A ladder of bounds on the lowest ¹A₁, ³T₂ and ¹T₂ levels of two electrons on five charges 3/4 (centred tetrahedron, R = 2.5 bohr)

Two electrons move in the continuum around fixed point charges: X(2), X(3), X(4) and X(5) form a regular tetrahedron, at a distance R from X(1) at its centre, where R = 2.5. In atomic units Ĥ = h₁ + h₂ + 1/r₁₂, with h = −∇²/2 − (3/4)/r_X(1) − (3/4)/r_X(2) − (3/4)/r_X(3) − (3/4)/r_X(4) − (3/4)/r_X(5). Energies omit the Coulomb energy among the centres, 4·(9/16)/2.5 + 6·(9/16)/4.082 ≈ 1.727. The point group is Td, with X(1) at (0, 0, 0) and X(2) at (1.44, 1.44, 1.44) and the others placed by symmetry. In each of the sectors ¹A₁ (totally symmetric), ³T₂ (transforming like z) and ¹T₂, the levels are E₀ ≤ E₁ ≤ …, with each multiplet counted once. Enclose E₀.

Bounds are rounded outwards (lower ones and ρ down, upper ones up). Percentage gaps come from the printed numbers.

The simplest bound unites the centres. With the hydrogen-like g_A = −∇²/2 − 3.75/r_A, h = (1/5)g_X(1) + (1/5)g_X(2) + (1/5)g_X(3) + (1/5)g_X(4) + (1/5)g_X(5), so dropping the repulsion and filling each g's shells gives at least −14.0625 for singlets (1s²) and −8.7890625 for triplets (1s 2s). The states of h below −0.359 are counted by the eigenvalues above 1 of its Birman–Schwinger kernel. Expanding that in 1425 Sturmians, with a bound on the rest, shows that eigenvalue number 27 is at most 0.956, so there are only 26: 4×a₁ + 5×t₂ + 2×e + t₁. Gaussian orbitals |i⟩ approximate those, and 2×t₂ + 2×a₁ + e more allow for correlation. Bounds on their residuals prove h ≥ Σ eᵢ|i⟩⟨i| − 0.359(1 − P), where P projects on all 36. These are the main ones used below, with their radius about the centre of charge, their mean inverse distance from each kind of centre (which shows where they sit) and their e:

orbital | √⟨r²⟩ | ⟨1/r_X(1)⟩ | ⟨1/r_X(2)⟩ | e
1a₁ | 1.84 | 0.85 | 0.41 | −1.4602
1t₂ | 2.78 | 0.43 | 0.42 | −1.0618
2a₁ | 3.34 | 0.59 | 0.35 | −0.8357
2t₂ | 3.55 | 0.34 | 0.32 | −0.7009
3t₂ | 5.3 | 0.26 | 0.23 | −0.5363
3a₁ | 5.2 | 0.26 | 0.27 | −0.5121

¹A₁ has 6·7/2 (a₁⊗a₁) + 7·8/2 (t₂⊗t₂) + 3·4/2 (e⊗e) + 1·2/2 (t₁⊗t₁) = 56 configurations. ³T₂ has 6·7 (a₁⊗t₂) + 7·6/2 (t₂⊗t₂) + 7·3 (t₂⊗e) + 7·1 (t₂⊗t₁) + 3·1 (e⊗t₁) = 94 configurations. ¹T₂ has 6·7 (a₁⊗t₂) + 7·8/2 (t₂⊗t₂) + 7·3 (t₂⊗e) + 7·1 (t₂⊗t₁) + 3·1 (e⊗t₁) + 1·2/2 (t₁⊗t₁) = 102 configurations. Without repulsion a configuration has its bare energy, the sum of its e. A state with an electron outside P is only known to lie above −1.4602 − 0.359 = −1.8192, a ceiling on every bound from these orbitals. Bazley's projection restores part of the repulsion: by Cauchy–Schwarz, 1/r₁₂ is at least the operator that is (Q r₁₂ Q)⁻¹ on a set Q of configurations and 0 elsewhere, so that replacement lowers every level.

Alone in Q, a configuration is lifted by 1/⟨r₁₂⟩, which is less than its true ⟨1/r₁₂⟩, while the others stay at their bare energies. The lowest few are:

sector | configuration | bare | ⟨r₁₂⟩ | bare + 1/⟨r₁₂⟩ | ⟨1/r₁₂⟩
¹A₁ | (1a₁)² | −1.4602 − 1.4602 = −2.9204 | 2.373 | −2.50 | 0.553
¹A₁ | 1a₁ 2a₁ | −1.4602 − 0.8357 = −2.2959 | 3.369 | −2.00 | 0.465
¹A₁ | (1t₂)² | −1.0618 − 1.0618 = −2.1236 | 3.077 | −1.80 | 0.491
¹A₁ | 1a₁ 3a₁ | −1.4602 − 0.5121 = −1.9723 | 5.121 | −1.78 | 0.251
³T₂ | 1a₁ 1t₂ | −1.4602 − 1.0618 = −2.5220 | 3.442 | −2.23 | 0.332
³T₂ | 1a₁ 2t₂ | −1.4602 − 0.7009 = −2.1611 | 3.783 | −1.90 | 0.305
³T₂ | 1a₁ 3t₂ | −1.4602 − 0.5363 = −1.9965 | 5.269 | −1.81 | 0.228
³T₂ | 1t₂ 2a₁ | −1.0618 − 0.8357 = −1.8975 | 4.334 | −1.67 | 0.281
¹T₂ | 1a₁ 1t₂ | −1.4602 − 1.0618 = −2.5220 | 2.762 | −2.16 | 0.465
¹T₂ | 1a₁ 2t₂ | −1.4602 − 0.7009 = −2.1611 | 3.689 | −1.89 | 0.342
¹T₂ | (1t₂)² | −1.0618 − 1.0618 = −2.1236 | 3.382 | −1.83 | 0.412
¹T₂ | 1a₁ 3t₂ | −1.4602 − 0.5363 = −1.9965 | 5.222 | −1.81 | 0.258

With Q made of all configurations of the lowest orbitals (24 s in all), each sector's first two levels are bounded as follows:

orbitals | size of Q in ¹A₁ | E₀ ≥ | E₁ ≥ | size of Q in ³T₂ | E₀ ≥ | E₁ ≥ | size of Q in ¹T₂ | E₀ ≥ | E₁ ≥
1 | 1 | −2.4990 | −2.2959 | 0 | −2.5220 | −2.1611 | 0 | −2.5220 | −2.1611
4 | 2 | −2.4881 | −2.2959 | 1 | −2.2315 | −2.1611 | 2 | −2.1611 | −2.1587
5 | 4 | −2.4760 | −1.9723 | 2 | −2.2255 | −2.1611 | 3 | −2.1611 | −2.1586
8 | 6 | −2.4748 | −1.9723 | 5 | −2.2231 | −1.9965 | 7 | −2.1553 | −1.9965
13 | 10 | −2.4725 | −1.9723 | 12 | −2.2185 | −1.8948 | 15 | −2.1478 | −1.8986
18 | 18 | −2.4712 | −1.9456 | 22 | −2.2180 | −1.8925 | 26 | −2.1473 | −1.8970
26 | 29 | −2.4707 | −1.9454 | 47 | −2.2174 | −1.8902 | 53 | −2.1461 | −1.8950
30 | 40 | −2.4661 | −1.9367 | 65 | −2.2140 | −1.8891 | 72 | −2.1404 | −1.8940
36 | 56 | −2.4624 | −1.9293 | 94 | −2.2124 | −1.8866 | 102 | −2.1380 | −1.8921

For a normalized ψ of K symmetrized correlated Gaussians, λ = ⟨Ĥ⟩ is an upper bound and r = (Ĥ − λ)ψ is the residual. If λ < ρ ≤ E₁, then (Ĥ − E₀)(Ĥ − ρ) ≥ 0, which gives Temple's E₀ ≥ λ − ‖r‖²/(ρ − λ). Even with half its kinetic energy, h is certified to stay above −1.83. So with T the electrons' kinetic energy and any s > 0, Ĥ + c ≥ (T + s)/2 for c = 3.66 + s/2. Dividing the product by Ĥ + c discounts the residual's short wavelengths, and gives the weighted bound E₀ ≥ λ − μ(ρ + c)/(ρ − λ) for a certified μ ≥ 2⟨r|(T + s)⁻¹|r⟩. Both norms are rounded up far enough to cover the rounding of λ.

¹A₁ has ρ = −1.93, s = 0.5 and c = 3.91:

K | λ | ‖r‖² | μ | Temple's bound | weighted bound | seconds
1 | −2.387 | 0.324 | 0.130 | −3.096 | −2.951 | 0.1
2 | −2.423 | 0.289 | 0.0646 | −3.010 | −2.683 | 0.2
4 | −2.4451 | 0.207 | 0.0203 | −2.847 | −2.5232 | 0.5
8 | −2.4510 | 0.117 | 0.00502 | −2.676 | −2.4701 | 1.5
16 | −2.45269 | 0.0591 | 0.000971 | −2.566 | −2.45637 | 3.9
32 | −2.453012 | 0.0264 | 0.000116 | −2.5035 | −2.453452 | 13
64 | −2.4530499 | 0.0117 | 9.78×10⁻⁶ | −2.4755 | −2.4530870 | 45

In the last row ρ − λ = 0.5230499, so the weighted bound subtracts 9.78×10⁻⁶·1.98/0.5230499 ≤ 0.0000371.

³T₂ has ρ = −1.887, s = 1 and c = 4.16:

K | λ | ‖r‖² | μ | Temple's bound | weighted bound | seconds
2 | −2.176 | 0.254 | 0.0516 | −3.055 | −2.582 | 0.1
4 | −2.200 | 0.183 | 0.0178 | −2.785 | −2.330 | 0.2
8 | −2.2065 | 0.124 | 0.00613 | −2.595 | −2.2502 | 0.5
16 | −2.20898 | 0.0705 | 0.00142 | −2.428 | −2.21901 | 1.5
32 | −2.20954 | 0.0305 | 0.000215 | −2.3042 | −2.21106 | 4.8
64 | −2.209623 | 0.0132 | 3.06×10⁻⁵ | −2.2506 | −2.209839 | 17
128 | −2.2096337 | 0.00634 | 4.67×10⁻⁶ | −2.2293 | −2.2096667 | 64

In the last row ρ − λ = 0.3226337, so the weighted bound subtracts 4.67×10⁻⁶·2.273/0.3226337 ≤ 0.0000330.

¹T₂ has ρ = −1.893, s = 0.5 and c = 3.91:

K | λ | ‖r‖² | μ | Temple's bound | weighted bound | seconds
2 | −2.082 | 0.309 | 0.0909 | −3.72 | −3.053 | 0.1
4 | −2.112 | 0.236 | 0.0389 | −3.19 | −2.471 | 0.3
8 | −2.123 | 0.175 | 0.0146 | −2.884 | −2.252 | 0.7
16 | −2.1290 | 0.0950 | 0.00311 | −2.532 | −2.1556 | 1.7
32 | −2.13011 | 0.0487 | 0.000561 | −2.336 | −2.13489 | 5.2
64 | −2.130304 | 0.0195 | 8.86×10⁻⁵ | −2.2125 | −2.131058 | 17
128 | −2.1303324 | 0.0101 | 1.12×10⁻⁵ | −2.1729 | −2.1304276 | 63

In the last row ρ − λ = 0.2373324, so the weighted bound subtracts 1.12×10⁻⁵·2.017/0.2373324 ≤ 0.0000952.

Here are the lower bounds together. In brackets is each one's gap to the best upper bound, relative to the ionization energy (the ion's ground energy, from a separate trial function, less this level's upper bound: −1.460 + 2.453 = 0.993 for ¹A₁, −1.460 + 2.209 = 0.749 for ³T₂, −1.460 + 2.130 = 0.670 for ¹T₂).

method | ¹A₁ | ³T₂ | ¹T₂
united centres | −14.063 (1169%) | −8.79 (879%) | −14.063 (1781%)
bare | −2.9204 (47%) | −2.5220 (42%) | −2.5220 (58%)
Bazley, one configuration | −2.4990 (4.6%) | −2.2315 (2.9%) | −2.1611 (4.6%)
Bazley, 36 orbitals | −2.4624 (0.94%) | −2.2124 (0.37%) | −2.1380 (1.1%)
Temple | −2.4755 (2.3%) | −2.2293 (2.6%) | −2.1729 (6.4%)
weighted | −2.4530870 (0.0037%) | −2.2096667 (0.0044%) | −2.1304276 (0.014%)
E₀ ∈ | [−2.4530870, −2.4530499] | [−2.2096667, −2.2096337] | [−2.1304276, −2.1303324]

³T₂ − ¹A₁ is in [0.2433832, 0.2434533], and the first row whose bound on ³T₂ proves that order is "Bazley, one configuration". ¹T₂ − ¹A₁ is in [0.3226223, 0.3227546], and the first row whose bound on ¹T₂ proves that order is "Bazley, one configuration". Adding at most 1.727 for the centres puts ¹A₁ below −0.726, at least 0.163 below separated centres with one 1s electron on a charge 3/4 and one 1s electron on another charge 3/4 (−9/32 − 9/32 = −0.5625), which is not the only way to break up. Adding at least 1.726 for the centres puts ³T₂ above −0.484, at least 0.078 above separated centres with one 1s electron on a charge 3/4 and one 1s electron on another charge 3/4. The lowest triplet is ³T₂, as the same methods give ³A₁ ≥ −2.0035, ³T₁ ≥ −1.8552, ³E ≥ −1.8437 and at least −1.8192 in every other sector. The last trial functions have these means, which are not bounds (Σ runs over the electrons, and equivalent centres are averaged):

state | kinetic energy | r₁₂ | 1/r₁₂ | Σ1/r_X(1) | Σ1/r_X(2)
¹A₁ | 0.635 | 3.07 | 0.398 | 1.402 | 0.811
³T₂ | 0.810 | 3.83 | 0.294 | 1.168 | 0.813
¹T₂ | 0.836 | 3.55 | 0.335 | 1.184 | 0.804